⁷Li in the p3/2–p1/2 shell model with pairing and quadrupole forces, spin 5/2

⁷Li is modelled as one proton and two neutrons outside an inert ⁴He core, in the finite basis of the orbits 0p3/2 and 0p1/2 at ε = 0 and 3 MeV. They interact only through isovector pairing of time-reversed states, with G = 1.5 MeV (so that a J = 0 pair in one orbit gains (j + ½)G), and the force −1.5 MeV·(r₁r₂/b²)² P₂(cos θ₁₂) between distinct nucleons, for oscillator orbitals of length b. Bound E, the lowest of the 5 levels with spin I = 5/2.

After allowing for any numerical error, bounds are rounded outwards (lower ones down, upper ones up). Gaps come from the printed numbers.

Diagonal elements of the interaction V, in MeV:
p3/2–p3/2, J = 0…3: −4.88, −0.38, 1.13, −0.38
p3/2–p1/2, J = 1, 2: −1.88, −0.38 (T = 0) and 1.88, 0.38 (T = 1)
p1/2–p1/2, J = 0, 1: −1.50, 0
Between J = 0 pairs in p3/2, p1/2, V ≈ [−4.88, −4.77; −4.77, −1.50].

Average over all determinants of protons (p3/2)¹, neutrons (p3/2)². Pair counts times means of the unrounded V, isospin 0 then 1, are 1.25·(−0.375) + 1.75·0.125 for p3/2–p3/2. With Σε = 0, this centroid, taken without regard to spin, is −0.25.

H is the sum over 3 pairs of V + (ε₁ + ε₂)/2, whose lowest eigenvalues, with their (J, T), are at least −7.427 (0, 1), −2.870 (1, 0), −0.376 (3, 0) and 0.374 (2, 1). So E ≥ 3·(−7.427) ≥ −22.29.

Minimizing ⟨H⟩ over two-body density matrices that obey necessary conditions gives a lower bound. Coupled to good angular momentum, the matrix has 15 entries, with ⟨I²⟩ = 35/4 (which fixes the spin only on average) and ⟨T²⟩ ≥ 3/4. D, Q and G require ⟨O†O⟩ ≥ 0 for O = aa, a†a† and a†a, and T1 and T2 require ⟨O†O + OO†⟩ ≥ 0 for a†a†a† and a†a†a, in blocks labelled by the rank and isospin of O. Where a row's optimum clearly violates a block not yet imposed, one is named.
conditions | blocks, largest size | E ≥ | gap | violated eigenvalue | time
D | 6, 3 | −10.82 | 141% | G(1, 0): −0.13 | 20 ms
DQ | 12, 3 | −10.82 | 141% | G(1, 0): −0.13 | 20 ms
DG | 14, 4 | −9.00 | 119% | T2(3/2, 1/2): −0.10 | 20 ms
DQG | 20, 4 | −9.00 | 119% | T2(3/2, 1/2): −0.10 | 30 ms
+T1 | 27, 5 | −9.00 | 119% | T2(3/2, 1/2): −0.10 | 40 ms
+T2 | 36, 17 | −7.13 | 96% | – | 70 ms
From above, diagonalization (7 states, 20 ms) gives 0.79. So −7.13 ≤ E ≤ 0.79 MeV, with the lower bound from the +T2 row, whose own certificate isn't printed. Gaps to that upper bound are shares of 8.25 MeV, the depth of V's lowest eigenvalue.

In the trial state, the DQG certificate's squares make up its gap of 9.79 MeV (D 66%, G 34%). Of its 8 G blocks, this matters most. Listed, from unrounded values, are the lowest eigenvalue at the DQ optimum, the MeV lost if the block is dropped, its squares' value in the trial state, and the main transitions in its leading square.
block | eigenvalue | loss | value | transitions
(1, 0) | −0.13 | 0.83 | 3.36 | 63% p1/2→p3/2, 18% p1/2→p1/2, 18% p3/2→p1/2

The orbits' occupations (uncertified), and the number of pairs in the fullest J = 0 isotriplet:
optimum | p3/2 | p1/2 | pairs
DQ | 2.44 | 0.56 | 1.45
DQG | 2.59 | 0.41 | 1.21
+T1 | 2.59 | 0.41 | 1.21
+T2 | 2.64 | 0.36 | 0.89
diagonalization | 2.90 | 0.10 | 0

With ⟨H⟩ ≤ 0.79 added, the last rung proves that the lowest state has, on average, 1.25 to 3.00 nucleons in p3/2 and 0.00 to 1.75 in p1/2.